Whole electrons as constraints: quartet BSi as its bond stretches, (7e, 8o)

The bond length is set to r = 1.91, 3.8, 4.8 and 6.1 Å. At each point H is the Coulomb Hamiltonian of 7 electrons in the 8 active orbitals of a ⁴A₂ CASSCF/cc-pVTZ solution, with 6 inner orbitals (4 a₁, 1 b₁, 1 b₂) kept full. This finite model is defined by its integrals in double precision, and its lower bounds say nothing about the continuum.

The active orbitals are rotated to diagonalize their Löwdin population on one side of the bond, A (B), assigned to A if that exceeds ½, and made natural within each side. At 6.1 Å, A has orbitals 1, 2, 3 and 4 of these (C2v labels):
1 (a₁): B 2sσ
2 (a₁): B 2pσ
3 (b₁): B 2pπ
4 (b₂): B 2pπ
5 (a₁): Si 3sσ
6 (b₂): Si 3pπ
7 (b₁): Si 3pπ
8 (a₁): Si 3p

E(r) is H's lowest quartet eigenvalue, in millihartree (mEh) from −313.534 hartree, and the stretching energy is E(6.1 Å) − E(1.91 Å). Do the density-matrix lower bounds share out fractions of an electron, and what does it buy to forbid that?

Energy bounds are rounded outwards (lower ones down, upper ones up). The gaps and percentages that follow come from the printed numbers, and are rounded up where marked ≤.

⟨H⟩ is linear in the one- and two-electron density matrices (the moments), so its minimum under conditions that every state obeys is a lower bound, here certified in interval arithmetic. The minimizing moments are called the optimum. With annihilators a, occupations n = a†a and their total N, ⟨B†B⟩ ≥ 0 for any linear combination B of monomials aa (D), a†a† (Q) or a†a (G). For aaa (T1) or a†aa (T2), the three-electron terms cancel in ⟨B†B + BB†⟩ ≥ 0. With S_z = S = 3/2, the sum rules are ⟨X(N↑ − 5)⟩ = ⟨X(N↓ − 2)⟩ = ⟨XS₊⟩ = 0 for X = 1 or a†a.

A count K, meaning a sum of occupations with integer coefficients, has integer eigenvalues, so ⟨(K − j)(K − j − 1)⟩ ≥ 0 for every whole j. This cut is linear in the moments. It says that if ⟨K⟩ has the fractional part f, then K's variance is at least f(1 − f), where G only asks for 0.

Full CI gives a numerically exact trial state Ψ, and a stretching energy of 105.457 mEh. Each lower bound below is followed by its gap to the trial energy, as a share of that. N_A counts the active electrons on A, and is listed by its mean and variance (rounded and uncertified).
r | E ≤ | N_A in Ψ | E ≥ by DQG | its N_A | E ≥ by DQG+T1+T2 | its N_A
1.91 Å | −0.413 | 3.525, 0.594 | −11.61 (11%) | 3.527, 0.540 | −0.848 (0.41%) | 3.525, 0.589
3.8 Å | 100.871 | 2.982, 0.030 | 97.81 (2.9%) | 2.988, 0.033 | 100.846 (0.024%) | 2.982, 0.030
4.8 Å | 104.251 | 2.998, 0.003 | 102.405 (1.8%) | 2.998, 0.003 | 104.248 (0.0028%) | 2.998, 0.003
6.1 Å | 105.044 | 3.000, 0.000 | 103.346 (1.6%) | 3.000, 0.001 | 105.043 (≤ 0.00095%) | 3.000, 0.000
At 6.1 Å neither optimum clearly breaks the cut for N_A, but other counts can still be too sharp.

At 6.1 Å, Ψ has the leading weights |21002110⟩ 0.918, |01022110⟩ 0.027, |01202110⟩ 0.027, |21001111⟩ 0.015 (digits are occupations), and the mean occupations 1.89, 1.00, 0.06, 0.06, 1.96, 1.00, 1.00, 0.04. The DQG optimum has 1.87, 0.98, 0.08, 0.08, 1.96, 1.00, 1.00, 0.04. A search over coefficients 0 and ±1 now adds, at first one at a time, cuts that are violated by over 0.001 (n with no arrow counts both spins). Each line describes the optimum under the cuts above it, only the first few are shown, and a sum marked ≈ was taken before rounding. From DQG, each line's cut is the best of up to six tried.

From DQG, where E ≥ 103.346:
K = n₂ + n₃↑ + n₄↑ + n₆ − n₅↓ − n₇↓ − n₈↑ has the mean 1.057 and the variance 0.043, below 0.057×0.943 = 0.054 (in Ψ, 1.047 and 0.060). Imposing ⟨(K − 1)(K − 2)⟩ ≥ 0 gives E ≥ 103.350, with 0.2% of the gap closed.
K = n₁↓ + n₄↓ + n₆ + n₇↓ − n₁↑ − n₃↓ − n₄↑ has the mean 0.951 and the variance 0.034, below 0.951×0.049 = 0.047 (in Ψ, 0.981 and 0.035). Imposing ⟨K(K − 1)⟩ ≥ 0 gains next to nothing.
K = n₁↓ + n₃↓ + n₆ + n₇↓ − n₁↑ − n₃↑ − n₄↓ has the mean 0.951 and the variance 0.034, below 0.951×0.049 = 0.047 (in Ψ, 0.981 and 0.035). Imposing ⟨K(K − 1)⟩ ≥ 0 gives E ≥ 103.361, with 0.9% of the gap closed so far.
K = n₁↑ + n₅↑ + n₆ + n₈↓ has the mean 2.9410 and the variance 0.0476, below 0.9410×0.0590 = 0.0555 (in Ψ, 2.9450 and 0.0520). Imposing ⟨(K − 2)(K − 3)⟩ ≥ 0 gives E ≥ 103.376, with 1.8% of the gap closed so far.
K = n₁ + n₂↓ + n₃ + n₄ − n₅ − n₇ − n₈ has the mean −0.9712 and the variance 0.0208, below 0.0288×0.9712 = 0.0280 (in Ψ, −1.0001 and 0.0001). Imposing ⟨K(K + 1)⟩ ≥ 0 gives E ≥ 103.398, with 3.1% of the gap closed so far.

At 3.8 Å, the orbitals are 1 [B 2sσ, a₁], 2 [B 2pσ, a₁], 3 [B 2pπ, b₁], 4 [B 2pπ, b₂], 5 [Si 3sσ, a₁], 6 [Si 3pπ, b₂], 7 [Si 3pπ, b₁] and 8 [Si 3p, a₁], with the first 4 on A. Ψ has the leading weights |21002110⟩ 0.889, |01202110⟩ 0.026, |01022110⟩ 0.026, |20002111⟩ 0.019, and the mean occupations 1.89, 0.98, 0.06, 0.06, 1.96, 1.00, 1.00, 0.07. The DQG optimum has 1.86, 0.95, 0.09, 0.09, 1.95, 0.99, 0.99, 0.08.

From DQG, where E ≥ 97.81:
K = n₅↓ + n₆ + n₇ has the mean 2.9512 and the variance 0.0367, below 0.9512×0.0488 = 0.0464 (in Ψ, 2.9650 and 0.0339). Imposing ⟨(K − 2)(K − 3)⟩ ≥ 0 gives E ≥ 97.94, with 4.2% of the gap closed.
K = n₄↓ + n₇ − n₃↓ − n₄↑ has the mean 0.9442 and the variance 0.0465, below 0.9442×0.0558 = 0.0527 (in Ψ, 0.9683 and 0.0309). Imposing ⟨K(K − 1)⟩ ≥ 0 gives E ≥ 97.95, with 4.6% of the gap closed so far.
K = n₃↓ + n₆ − n₃↑ − n₄↓ has the mean 0.9426 and the variance 0.0481, below 0.9426×0.0574 = 0.0541 (in Ψ, 0.9684 and 0.0310). Imposing ⟨K(K − 1)⟩ ≥ 0 gives E ≥ 97.96, with 4.9% of the gap closed so far.
K = n₃↓ + n₄↑ − n₄↓ has the mean 0.0521 and the variance 0.0466, below 0.0521×0.9479 = 0.0494 (in Ψ, 0.0295 and 0.0288). Imposing ⟨K(K − 1)⟩ ≥ 0 gives E ≥ 97.97, with 5.2% of the gap closed so far.
K = n₁↑ + n₂↓ + n₃↑ + n₄↓ has the mean 1.0324 and the variance 0.0258, below 0.0324×0.9676 = 0.0314 (in Ψ, 1.0055 and 0.0092). Imposing ⟨(K − 1)(K − 2)⟩ ≥ 0 gives E ≥ 97.99, with 5.9% of the gap closed so far.

The lower bounds after up to 113 such cuts each (at most 12 a round), with the share of each gap that the cut for N_A alone closes, and that all of them close (– if the search found none violated by over 0.001 at the start, or there was no gap):
r | DQG and cuts | N_A alone | all cuts | DQG+T1+T2 and cuts | N_A alone | all cuts
1.91 Å | −11.61 (11%) | – | – | −0.848 (0.41%) | – | –
3.8 Å | 98.02 (2.7%) | – | 6.9% | 100.846 (0.024%) | – | –
4.8 Å | 102.855 (1.3%) | – | 24% | 104.248 (0.0028%) | – | –
6.1 Å | 103.910 (1.1%) | – | 33% | 105.043 (≤ 0.00095%) | – | –

At 6.1 Å, DQG with cuts (45 s, the whole search included) is still looser than DQG+T1+T2 without (14 s). In this orbital space the stretching energy is at least 103.346 − (−0.413) = 103.759 mEh by DQG, and at least 105.043 − (−0.413) = 105.456 by DQG+T1+T2.